When does a star of 1 + 1 + 5 relativistic bosons with masses 1, 2 and 6 collapse?

In the 3D continuum, H = Σ √(pᵢ² + mᵢ²) − GΣ mᵢmⱼ/rᵢⱼ, with ħ = c = 1. The bosons are 1 of mass 1 (A), 1 of mass 2 (B) and 5 of mass 6 (C). Bound G*, the coupling beyond which H has no lower bound.

Final and intermediate bounds are rounded outwards (lower ones down, upper ones up), with each t rounded up. Gaps come from the printed bounds.

1. Sharing out the pairs. By Kato's inequality, √(p² + m²) ≥ |p| ≥ 2/(πr) about any point. Split each pair's attraction between its two ends, and call a particle's total its load. Then H ≥ 0 if G times every load is at most 2/π. In units of G, the strengths total 360 for CC, 2 for AB, 30 for AC and 60 for BC.
Split evenly, each A carries (0.5·2 + 0.5·30) = 16, B carries (0.5·2 + 0.5·60) = 31 and C carries (360 + 0.5·30 + 0.5·60)/5 = 81. So G* ≥ 2/(π·81) ≥ 0.00785.
If A takes none of AB, A takes all of AC and B takes all of BC, each A carries 30, B carries (2 + 60) = 62 and C carries (360)/5 = 72. So G* ≥ 2/(π·72) ≥ 0.00884.

2. A collapsing state. √(p² + m²) ≤ |p| + m, and e^(−ar) has ⟨|p|⟩ = 8a/(3π). Clouds from e^(−ar) and e^(−br) have ⟨1/r₁₂⟩ = ab(a² + 3ab + b²)/(a + b)³, which is 5a/8 at a = b. Put A in a state so wide that only its rest mass counts, B in e^(−λr) and C in e^(−3λr). The kinetic energy is at most the rest mass plus 128λ/(3π). The attraction is Gλ times 360·5·3/8 + 60·3·(1² + 3·3 + 3²)/4³ ≥ 728.43. If that wins, ⟨H⟩ → −∞ as λ grows, so G* ≤ 128/(3π·728.43) ≤ 0.01865.

Result: 0.00884 ≤ G* ≤ 0.01865. Relative to the upper bound, 0.01865, the gaps are 57.9% (even split) and 52.6% (tuned split).

Below collapse, use √(p² + m²) ≥ t|p| + m√(1 − t²) with t ≥ πG·load/2, so that t|p| cancels each load. From above, ⟨√(p² + m²)⟩ ≤ √(⟨p²⟩ + m²). At G = 0.006, t = 0.283, 0.585, 0.679 puts the lowest energy above √(1 − 0.283²) + 2·√(1 − 0.585²) + 30·√(1 − 0.679²) ≥ 24.60. Step 2's state at λ = 0.57 puts it below 1 + √(0.57² + 2²) + 5·√(1.71² + 6²) − 0.006·0.57·728.43 ≤ 31.79, against the rest mass 33.

Second case. The bosons are 1 of mass 1 (A), 1 of mass 3 (B) and 5 of mass 10 (C).

1. Sharing out the pairs. In units of G, the strengths total 1000 for CC, 3 for AB, 50 for AC and 150 for BC.
Split evenly, each A carries (0.5·3 + 0.5·50) = 26.5, B carries (0.5·3 + 0.5·150) = 76.5 and C carries (1000 + 0.5·50 + 0.5·150)/5 = 220. So G* ≥ 2/(π·220) ≥ 0.002893.
If A takes none of AB, A takes all of AC and B takes all of BC, each A carries 50, B carries (3 + 150) = 153 and C carries (1000)/5 = 200. So G* ≥ 2/(π·200) ≥ 0.003183.

2. A collapsing state. Put A in a state so wide that only its rest mass counts, B in e^(−λr) and C in e^(−4λr). The kinetic energy is at most the rest mass plus 168λ/(3π). The attraction is Gλ times 1000·5·4/8 + 150·4·(1² + 3·4 + 4²)/5³ = 2639.2. If that wins, ⟨H⟩ → −∞ as λ grows, so G* ≤ 168/(3π·2639.2) ≤ 0.006755.

Result: 0.003183 ≤ G* ≤ 0.006755. Relative to the upper bound, 0.006755, the gaps are 57.2% (even split) and 52.9% (tuned split).

At G = 0.002, t = 0.158, 0.481, 0.629 puts the lowest energy above √(1 − 0.158²) + 3·√(1 − 0.481²) + 50·√(1 − 0.629²) ≥ 42.48. Step 2's state at λ = 0.65 puts it below 1 + √(0.65² + 3²) + 5·√(2.6² + 10²) − 0.002·0.65·2639.2 ≤ 52.31, against the rest mass 54.

Third case. The bosons are 1 of mass 2 (A), 1 of mass 3 (B) and 5 of mass 4 (C).

1. Sharing out the pairs. In units of G, the strengths total 160 for CC, 6 for AB, 40 for AC and 60 for BC.
Split evenly, each A carries (0.5·6 + 0.5·40) = 23, B carries (0.5·6 + 0.5·60) = 33 and C carries (160 + 0.5·40 + 0.5·60)/5 = 42. So G* ≥ 2/(π·42) ≥ 0.01515.
If A takes none of AB, A takes 0.95 of AC and B takes 0.53 of BC, each A carries (0.95·40) = 38, B carries (6 + 0.53·60) = 37.8 and C carries (160 + 0.05·40 + 0.47·60)/5 = 38.04. So G* ≥ 2/(π·38.04) ≥ 0.01673.

2. A collapsing state. Put A in e^(−3λr), B in e^(−4λr) and C in e^(−5λr). The kinetic energy is at most the rest mass plus 256λ/(3π). The attraction is Gλ times 160·5·5/8 + 6·3·4·(3² + 3·3·4 + 4²)/7³ + 40·3·5·(3² + 3·3·5 + 5²)/8³ + 60·4·5·(4² + 3·4·5 + 5²)/9³ ≥ 771.63. If that wins, ⟨H⟩ → −∞ as λ grows, so G* ≤ 256/(3π·771.63) ≤ 0.03521.

Result: 0.01673 ≤ G* ≤ 0.03521. Relative to the upper bound, 0.03521, the gaps are 57.0% (even split) and 52.5% (tuned split).

At G = 0.01, t = 0.597, 0.594, 0.598 puts the lowest energy above 2·√(1 − 0.597²) + 3·√(1 − 0.594²) + 20·√(1 − 0.598²) ≥ 20.047. Step 2's state at λ = 0.19 puts it below √(0.57² + 2²) + √(0.76² + 3²) + 5·√(0.95² + 4²) − 0.01·0.19·771.63 ≤ 24.265, against the rest mass 25.